Counting the levels of NeF¹⁸⁺ under −12.5 at R = 0.8

An electron in ℝ³ has H = −½Δ − 10/r_A − 9/r_B in atomic units, with A and B fixed 0.8 apart. How many states, not counting spin, lie below E = −12.5?

Intervals for energies are rounded outwards (lower ends down, upper ends up). The percentage comes from the printed numbers.

The united atom, of charge 19, has n < 19/5 there, or 1 + 4 + 9 = 14 states. The classical phase space holds 15.3. None of this is a proof.

With ξ = (r_A+r_B)/0.8, η = (r_B−r_A)/0.8 and axial angular momentum ±m, 2r_Ar_B(H + 12.5) splits into
X = −∂(ξ²−1)∂ + m²/(ξ²−1) + 4(ξ²−1) − 15.2ξ and Y = −∂(1−η²)∂ + m²/(1−η²) + 4(1−η²) − 0.8η.
Its positive prefactor keeps the number of negative directions, so each pair of eigenvalues with αᵢ + βⱼ < 0 is one level under −12.5, whose united-atom name has l = j+m and n = i+l+1. On Laguerre and Legendre series X and Y are diagonal plus squares. Dropping all squares gives αᵢ ≥ 4(2i+m+1) − m²/4 − 25.84 and βⱼ ≥ l(l+1) − 0.8. Keeping the squares among the first N and L coefficients raises these floors, and setting the other coefficients to zero gives ceilings. That brackets the number of levels at each m:
N | L | m=0 | m=1 | m=2 | m≥3 | states | time
0 | 0 | 0–12 | 0–6 | 0–3 | 0–1 | 0–32 | 1 ms
2 | 3 | 6–9 | 2–5 | 1–2 | 0 | 12–23 | 3 ms
3 | 5 | 7 | 4 | 1 | 0 | 17 | 5 ms

Here are the eigenvalues, each certified to a unit in its last place, and the last β with which each α has a negative sum. All of them grow with m, so the first empty m ends the list.
m = 0: α = −15.6, −9.5, −0.2, …; β = 2.2, 3.7, 8.1, 14.0, 22.0, …. −15.6 pairs up to 14.0 (1sσ to 4fσ); −9.5 pairs up to 8.1 (2sσ to 4dσ).
m = 1: α = −14.180, −5.827, 4.946, …; β = 5.069, 8.249, 14.168, 22.101, …. −14.180 pairs up to 14.168 (2pπ to 4fπ); −5.827 pairs up to 5.069 (3pπ).
m = 2: α = −12.3, −2.2, …; β = 9.4, 14.6, …. −12.3 pairs up to 9.4 (3dδ).
m = 3: α = −10.2, …; β = 15.5, …. No sum is negative.
That makes exactly 7 + 2×(4 + 1) = 17 states.

Compared with the united atom, 4fπ, 4dσ and 4fσ have sunk below −12.5 while 3sσ has risen above −12.5. As 17 > 14, merging the nuclei, which does bound the ground state from below, fails for excited ones. The last level in is 4fπ, in [−12.511, −12.510], and the first out is 3sσ, in [−11.328, −11.327]. Phase space was 10% too low.

At R = 1.6, X's last terms become 16(ξ²−1) − 30.4ξ, and Y's 16(1−η²) − 1.6η.
m = 0: α = −25.8, −13.0, 4.1, …; β = 5.5, 8.3, 16.1, 20.4, 28.4, …. −25.8 pairs up to 20.4 (1sσ to 4fσ); −13.0 pairs up to 8.3 (2sσ, 3pσ).
m = 1: α = −20.7, −5.4, …; β = 12.4, 14.8, 21.4, …. −20.7 pairs up to 14.8 (2pπ, 3dπ).
m = 2: α = −15.2, …; β = 18.8, …. No sum is negative.
That makes exactly 6 + 2×(2) = 10 states. From R = 0.8, the list loses 3dδ, 3pπ, 4fπ and 4dσ.

At R = 3.2, X's last terms become 64(ξ²−1) − 60.8ξ, and Y's 64(1−η²) − 3.2η.
m = 0: α = −47.9, −19.3, 13.4, …; β = 12.0, 17.9, 39.9, 44.8, 60.6, …. −47.9 pairs up to 44.8 (1sσ to 4fσ); −19.3 pairs up to 17.9 (2sσ, 3pσ).
m = 1: α = −34.7, −3.9, …; β = 27.1, 32.6, 52.2, …. −34.7 pairs up to 32.6 (2pπ, 3dπ).
m = 2: α = −21.4, …; β = 42.1, …. No sum is negative.
That makes exactly 6 + 2×(2) = 10 states. From R = 0.8, the list loses 3dδ, 3pπ, 4fπ and 4dσ.